Closed-walk bounds for the Γ-matrix Kitaev model on a bond-depleted body-centred cubic lattice, K = (1, 1, 1)

Spins 3/2, each with five anticommuting Hermitian matrices Γ that square to 1, sit on an infinite body-centred cubic lattice with 2/5 of its bonds removed. Its 3D cell has five sites (A1 to A4, B), and A2(−1,0,0) is A2 shifted by (−1,0,0) cells. Each cell's twelve bonds form three symmetry classes:
class 1, K₁ = 1: A1–A2(−1,0,0), A1–A4, A2–A3(−1,0,0), A3–A4 (making chains)
class 2, K₂ = 1: A1–A2, A1–A4(−1,0,0), A2–A3, A3–A4(1,0,0) (making chains)
class 3, K₃ = 1: A1–B(0,−1,1), A2–B(0,0,1), A3–B, A4–B(0,−1,0) (making four-arm stars)
A site uses a different Γ for each of its bonds in H = Σ K ΓᵢΓⱼ. Bound the ground-state energy per site, e, without assuming a flux sector.

Bounds are rounded outwards (lower ones down, upper ones up), and any percentage after “over” down. Gaps come from the printed bounds.

Kitaev's mapping turns H into free Majorana fermions with conserved bond signs uᵢⱼ = −uⱼᵢ = ±1. For the best signs, e = −⟨|ε|⟩/2, averaged over the eigenvalues ε of Mᵢⱼ = iKuᵢⱼ. Row sums show |ε| ≤ 5. The moments μₙ = ⟨εⁿ⟩ count closed walks, and odd loops cancel against their reverses. Let w₁, w₂, w₃ be the mean product of iu around these loops, from −1 (π flux) to 1:
w₁: A1–A2–A3–A4, four squares a cell
w₂: A1–A2–A1(1,0,0)–A4, four squares a cell
w₃: A1–A2–A3(−1,0,0)–A4, two squares a cell
With ΣK² = 5 at A1 and 4 at B,
  μ₂ = 24/5
  μ₄ = 208/5 + (32/5)w₁ + (32/5)w₂ + (16/5)w₃
  μ₆ = 432 + (768/5)w₁ + (768/5)w₂ + (384/5)w₃ + 48v
where −1 ≤ v ≤ 1 averages the 20 further loops a cell that 6 steps can trace.

Cauchy–Schwarz gives e ≥ −√μ₂/2 ≥ −1.0955. An even polynomial that touches t = |ε| from above at 2 and 5/2 uses more:
  10100 + 6141t² − 408t⁴ + 16t⁶ − 14580t = (t − 2)²(2t − 5)²(101 + 36t + 4t²) ≥ 0.
Averaging gives 14580⟨|ε|⟩ ≤ 29516 − (768/5)w₁ − (768/5)w₂ − (384/5)w₃ + 768v, which is at most 30668, at w₁ = −1, w₂ = −1, w₃ = −1 and v = 1. So e ≥ −7667/7290 > −1.0518.

For a trial sector, take u = 1 along each bond as listed, but −1 on A1–A2(−1,0,0), A3–A4(1,0,0), A3(0,0,1)–A4(0,0,1) and A1(0,0,1)–A2(0,0,1), repeated by (1,0,2), (1,0,0) and (0,1,0). Then w₁ = −1, w₂ = −1 and w₃ = 1, and this sector has μ₄ = 32 and μ₆ = 1248/5. Hölder's inequality gives e ≤ −√(μ₂³/μ₄)/2 ≤ −0.9295, and polynomials under |ε| of degree 8 and 32 give −0.9965 and −1.0204. An uncertified band sum is −1.0219.

Any even polynomial above |ε| on [0, 5] bounds e from below once every loop is given its worst flux. A linear program picks one of each degree, and Sturm's theorem checks it. The last two columns describe the uncertified optimum, and like the gap they use the loop relations.
degree | loop types | e ≥ | with loop relations | relative gap to −1.0204 | touches at t | w₁, w₂, w₃
2 | 0 | −1.0955 | −1.0955 | 7.4% | 2.2 | –
4 | 3 | −1.0898 | −1.0749 | 5.3% | 2.1, 5.0 | −1, −1, 1
6 | 8 | −1.0423 | −1.0418 | 2.1% | 1.5, 2.9 | −1, −1, 1
8 | 42 | −1.0423 | −1.0394 | 1.9% | 1.4, 2.8, 5.0 | −1, −1, 1
10 | 276 | −1.0423 | −1.0309 | 1.0% | 1.1, 2.4, 3.4 | −0.97, −0.97, 1
Loops of types 1 and 2 merge into one of type 3, whose sign is their product. That relation requires −w₁ − w₂ − w₃ ≤ 1. Without the relations, the optimum at degree 4 has w₁ = −1, w₂ = −1 and w₃ = −1, which makes the left side 3.

The best lower bound is the table's entry for degree 10 with loop relations, from a separate polynomial that isn't printed. So −1.0309 ≤ e ≤ −1.0204. At degree 10 with the loop relations, w₁ ≥ −0.44 would force e ≥ −1.0201, so over 72% of those squares have π flux; and w₂ ≥ −0.45 would force e ≥ −1.0203, so over 72% of those squares have π flux; and w₃ ≤ 0.12 would force e ≥ −1.0203, so over 56% of those squares have zero flux.